Anticommutation bounds for the Kitaev model in a field on a Möbius ladder with 6 rungs

With Pauli matrices X, Y, Z on 12 sites, H is the sum of
XᵢXⱼ on i–j = 1–12, 2–3, 4–5, 6–7, 8–9, 10–11
3YᵢYⱼ on i–j = 1–2, 3–4, 5–6, 7–8, 9–10, 11–12
2ZᵢZⱼ on i–j = 1–7, 2–8, 3–9, 4–10, 5–11, 6–12
−Zᵢ on every site
Bound its lowest eigenvalue E₀.

Bounds, including those on the stars' eigenvalues, are rounded outwards (lower ones down, upper ones up). Percentages come from the printed bounds.

The 30 terms alone give E₀ ≥ −18×1 − 6×3 − 6×2 = −48. If strings P anticommute in pairs, (Σ cP)² = Σ c². Split H into such groups, and add up their minima:
  X₁X₁₂ + 3Y₁Y₂ + 2Z₁Z₇ ≥ −√14
  X₂X₃ − Z₂ ≥ −√2
  X₄X₅ + 3Y₃Y₄ + 2Z₄Z₁₀ ≥ −√14
  X₆X₇ + 3Y₅Y₆ + 2Z₆Z₁₂ ≥ −√14
  X₈X₉ + 3Y₉Y₁₀ + 2Z₃Z₉ ≥ −√14
  X₁₀X₁₁ + 3Y₁₁Y₁₂ + 2Z₅Z₁₁ ≥ −√14
  3Y₇Y₈ + 2Z₂Z₈ ≥ −√13
  the 11 terms left, one by one, ≥ −11
So E₀ ≥ −5×√14 − √2 − √13 − 11×1 ≥ −34.729.

Halving some terms between two groups does better:
  0.5X₁X₁₂ + 1.5Y₁Y₂ + 2Z₁Z₇ ≥ −√6.5
  0.5X₁X₁₂ + 1.5Y₁₁Y₁₂ + 2Z₆Z₁₂ ≥ −√6.5
  0.5X₂X₃ + 1.5Y₁Y₂ − Z₂ ≥ −√3.5
  0.5X₂X₃ + 1.5Y₃Y₄ + 2Z₃Z₉ ≥ −√6.5
  0.5X₄X₅ + 1.5Y₃Y₄ − Z₄ ≥ −√3.5
  0.5X₄X₅ + 1.5Y₅Y₆ + 2Z₅Z₁₁ ≥ −√6.5
  0.5X₆X₇ + 1.5Y₅Y₆ − Z₆ ≥ −√3.5
  0.5X₆X₇ + 1.5Y₇Y₈ − Z₇ ≥ −√3.5
  0.5X₈X₉ + 1.5Y₇Y₈ + 2Z₂Z₈ ≥ −√6.5
  0.5X₈X₉ + 1.5Y₉Y₁₀ − Z₉ ≥ −√3.5
  0.5X₁₀X₁₁ + 1.5Y₉Y₁₀ + 2Z₄Z₁₀ ≥ −√6.5
  0.5X₁₀X₁₁ + 1.5Y₁₁Y₁₂ − Z₁₁ ≥ −√3.5
  the 6 terms left, one by one, ≥ −6
So E₀ ≥ −6×√6.5 − 6×√3.5 − 6×1 ≥ −32.523.

Or split H into stars, each with the field on a site and half of each of its bonds. Their lowest eigenvalues are at least −2.55 for {1…12}, so E₀ ≥ −30.6.

From above, take a stabilizer state with Y₁Y₂ = Y₃Y₄ = Y₅Y₆ = Y₇Y₈ = Y₉Y₁₀ = Y₁₁Y₁₂ = −1. The other 24 terms average 0, as each anticommutes with one of these (X₁X₁₂ with Y₁Y₂, X₂X₃ with Y₁Y₂, X₄X₅ with Y₃Y₄, X₆X₇ with Y₅Y₆, X₈X₉ with Y₇Y₈, X₁₀X₁₁ with Y₉Y₁₀, Z₁Z₇ with Y₁Y₂, Z₂Z₈ with Y₁Y₂, …). So E₀ ≤ −6×3 = −18.

A Lanczos vector on 4096 states certifies E₀ ≤ −23.06125. Relative to that upper bound, the groups are 41% off, the stars 33% and the stabilizer state 22%. A moment bound minimizes ⟨H⟩ requiring only ⟨O†O⟩ ≥ 0, for O in the span of 1 and:
  the 36 single Paulis (28 moments after symmetry): E₀ ≥ −36.001, 56% off
  the 30 terms, knowing only which anticommute (Lovász): E₀ ≥ −30.595, 33% off
  the terms, with their true products (43 moments): E₀ ≥ −23.809, 3.2% off
  + all strings on a site or bond (349 moments, 0.5 s): E₀ ≥ −23.307, 1.1% off
  + products of touching terms (462 moments, 0.6 s): E₀ ≥ −23.151, 0.39% off
  + products of any two terms (1884 moments, 51 s): E₀ ≥ −23.0687, 0.032% off

Uncertified means of each type of term:
term | Lovász | last relaxation | a ground state
XX | −0.196 | −0.151 | −0.146
YY | −0.588 | −0.829 | −0.831
ZZ | −0.784 | −0.430 | −0.429
Z | 0.784 | 0.172 | 0.173